The fourth light-hole miniband of a GaAs/AlGaAs superlattice with seven layers in 19.9 nm

At zero in-plane momentum, a light hole's envelope u(z) has H = −(d/dz) p (d/dz) + V, with p = (38.1/m) meV nm² for a relative mass m. These model layers repeat without end:

layer | material | d (nm) | V (meV) | m
1 | Al0.4Ga0.6As | 1 | 200 | 0.13
2 | GaAs | 4 | 0 | 0.09
3 | Al0.4Ga0.6As | 1.2 | 200 | 0.13
4 | GaAs | 5 | 0 | 0.09
5 | Al0.1Ga0.9As | 2.5 | 50 | 0.1
6 | Al0.4Ga0.6As | 1.2 | 200 | 0.13
7 | GaAs | 5 | 0 | 0.09

Enclose miniband 4 for all Bloch vectors, in meV.

All bounds are rounded outwards (lower ones down, upper ones up). Widths, gaps and percentages come from the printed bounds.

A free (Neumann) cut lets u jump, so it can only lower the levels. A hard (Dirichlet) one forces u = 0, and can only raise them. Neither leaves any dependence on the Bloch vector. Cutting all seven interfaces leaves boxes with levels V + p(jπ/d)², from j = 0 if free and j = 1 if hard. Here p ≈ 293.1, 423.3, 293.1, 423.3, 381.0, 293.1, 423.3 and pπ²/d² ≈ 2893, 261.1, 2009, 167.1, 601.7, 2009, 167.1. Rounded outwards, the free levels start 0, 0, 0, 50, 167 and the hard ones 168, 168, 262, 652, 669.

Cutting through the middles of layers 1, 3 and 6 leaves three wells.

between layers | lowest free levels ≥ | lowest hard levels ≤
1 and 3 | 37.2, 238.9 | 140.1, 572.9
3 and 6 | 30.8, 121.7, 273.1 | 59.3, 222.8, 466.4
6 and 1 | 29.8, 177.0 | 99.9, 405.2

Sorted, these put miniband 4 in [121.7, 222.8] and miniband 5 above 177.0, which doesn't separate them.

Each level is certified by a count. A layer's solution with end values u and w gives ⟨H − E⟩ = a(u² + w²) − 2buw, where q = √(|E − V|/p), a = pq cot qd and b = pq/sin qd (hyperbolic if E < V). Adding these forms gives an exact Schur complement, a cyclic matrix in which neighbouring interfaces couple by −b (the last by +b if u is antiperiodic). So the levels below E number Σ ⌊qd/π⌋, over layers with E > V, plus that matrix's negative pivots (Wittrick–Williams).

By Floquet theory the bottom of miniband 4 is the fourth antiperiodic level. At E = 152.2, with p and q unrounded in the later columns:

layer | E − V | q | qd | a | b
1 | −47.8 | 0.4039 | 0.404 | 308.84 | 285.26
2 | 152.2 | 0.5996 | 2.398 | −276.23 | 375.15
3 | −47.8 | 0.4039 | 0.485 | 263.06 | 234.93
4 | 152.2 | 0.5996 | 2.998 | −1755.95 | 1774.20
5 | 102.2 | 0.5179 | 1.295 | 55.89 | 205.09
6 | −47.8 | 0.4039 | 0.485 | 263.06 | 234.93
7 | 152.2 | 0.5996 | 2.998 | −1755.95 | 1774.20

From the interface before layer 1, the diagonal is −1447.11, 32.61, −13.17, −1492.89, −1700.06, 318.95, −1492.89 and the corner entry 1774.20. These rounded entries have pivots −1447, 88.8, −1597, −1458, 458, 227, 2.1, of the same signs as the exact ones, so the count is 0 + 3 = 3 and the bottom is above 152.2.

The top of miniband 4 is the fourth periodic level. At E = 178.3:

layer | E − V | q | qd | a | b
1 | −21.7 | 0.2721 | 0.272 | 300.27 | 289.49
2 | 178.3 | 0.6490 | 2.596 | −452.51 | 529.38
3 | −21.7 | 0.2721 | 0.327 | 252.85 | 239.94
4 | 178.3 | 0.6490 | 3.245 | 2649.34 | −2663.55
5 | 128.3 | 0.5803 | 1.451 | 26.67 | 222.70
6 | −21.7 | 0.2721 | 0.327 | 252.85 | 239.94
7 | 178.3 | 0.6490 | 3.245 | 2649.34 | −2663.55

From the interface before layer 1, the diagonal is 2949.61, −152.24, −199.66, 2902.19, 2676.01, 279.52, 2902.19 and the corner entry 2663.55. These rounded entries have pivots 2950, −181, 1352, 2860, 195, 25.3, −7.3, of the same signs as the exact ones, so the count is 2 + 2 = 4 and the top is below 178.3.

Bisecting on the same count gives the levels for each choice of cut:

cut at | bottom ≥ | top ≤ | excess over the last row's width | time
every interface | 50 | 652 | 2218% | –
every barrier | 121.7 | 222.8 | 289% | 0.4 s
middle of layer 1 only | 151.64 | 178.56 | 3.7% | 47 ms on average
middle of layer 2 only | 99 | 221 | 370% | –
middle of layer 3 only | 142.1 | 185.1 | 66% | –
middle of layer 4 only | 105 | 215 | 324% | –
middle of layer 5 only | 149.4 | 222.9 | 183% | –
middle of layer 6 only | 143.3 | 189.4 | 78% | –
middle of layer 7 only | 103 | 223 | 362% | –
no cut | 152.29 | 178.26 | – | 44 ms

The free cut in layer 3 loses about 10 at the bottom. Adding γu² just after it and subtracting γu² just before it changes nothing in the uncut crystal, but makes the bound 149.70 at γ = 80, 152.29 at γ = 160 and 142.39 at γ = 320 meV nm. These γ are chosen from the uncut crystal's edge state, as about half, once and twice its p(du/dz)/u ≈ 160 there.

With no cut, the bottom is also at most 152.30 and the top at least 178.25, so the width lies in [25.95, 25.97]. Miniband 3 ends in [97.32, 97.33], so the gap below lies in [54.96, 54.98]. Miniband 5 starts in [223.07, 223.08], so the gap above lies in [44.81, 44.83].